An expectation value from energy bounds for a particle on the 4-sphere

A particle on the unit 4-sphere has H = −∇² + V with V = −10 cos θ + 10 cos³θ (ħ²/2m = 1), where θ is the angle from a pole. E₀ is its lowest energy. Enclose ⟨cos θ⟩₀, the average in the eigenstate of energy E₀.

Bounds are rounded outwards (lower ones down, upper ones up). Gaps and percentages come from the rounded numbers as printed.

The ground state has no node, so work among functions of θ alone. Here ∇²ψ = ψ″ + 3ψ′ cot θ, with weight sin³θ. With c = cos θ ∈ [−1, 1], V = 10c³ − 10c.

If H + λO ≥ e, then E₀ + λ⟨O⟩₀ ≥ e. With an upper bound on E₀, each sign of λ bounds ⟨O⟩₀ from one side. Here O = c. Take ψ = 1 + c, so that ψ′ = −sin θ. Averaging over the normalized measure, ⟨cⁿ⁺²⟩/⟨cⁿ⟩ = (n + 1)/(n + 5) and odd moments vanish, so ⟨c²⟩ = 1/5 and ⟨c⁴⟩ = 3/35. Then
  norm = ⟨c² + 2c + 1⟩ = 1/5 + 1 = 6/5
  kinetic = ⟨−c² + 1⟩ = −1/5 + 1 = 4/5
  potential = ⟨10c⁵ + 20c⁴ − 20c² − 10c⟩ = 12/7 − 4 = −16/7
and E₀ ≤ (4/5 − 16/7)/(6/5) = −26/21 < −1.238.

For real W(θ), integrating ‖ψ′ + Wψ‖² by parts gives H = A†A + U, with A = d/dθ + W and U = V + div W − W², where div W = W′ + 3W cot θ. As A†A ≥ 0, H ≥ inf U, and a number lies under U if the difference can be written with no negative term.

With λ = 3, V becomes 10c³ − 7c. For W = (2/3 − 3c²/2) sin θ,
  div W = 17c/3 − 9c³ and W² = −9c⁶/4 + 17c⁴/4 − 22c²/9 + 4/9
  U = 9c⁶/4 − 17c⁴/4 + c³ + 22c²/9 − 4c/3 − 4/9
  U + 2/3 = (c − 1/3)²[(9/4)(c² + c/3 − 5/6)² + (1/4)(1 − c)] + (1/48)(c + 1)² ≥ 0
so H + 3O ≥ −2/3 > −0.667. Hence ⟨O⟩₀ ≥ (−2/3 + 26/21)/3 = 4/21 > 0.190.

With λ = −3, V becomes 10c³ − 13c. For W = (−c² − 13c/20 + 7/4) sin θ,
  div W = −6c³ − 13c²/4 + 9c + 13/20 and W² = −c⁶ − 13c⁵/10 + 1631c⁴/400 + 143c³/40 − 307c²/50 − 91c/40 + 49/16
  U = c⁶ + 13c⁵/10 − 1631c⁴/400 + 17c³/40 + 289c²/100 − 69c/40 − 193/80
  U + 68/25 = (c − 2/5)²[(c − 4/5)²[(c + 1)(c + 27/10) + 479/64000] + (961/64000)(c + 36/155)²] + (7531/250000 − c/40) ≥ 0
so H − 3O ≥ −68/25 = −2.72. Hence ⟨O⟩₀ ≤ (−68/25 + 26/21)/(−3) = 778/1575 < 0.494.

So 0.190 ≤ ⟨cos θ⟩₀ ≤ 0.494, a gap of 90% of the observable's standard deviation (0.339). Numerically (uncertified) ⟨cos θ⟩₀ ≈ 0.3799. On the same scale the lower bound misses it by 56%, and the upper by 34%.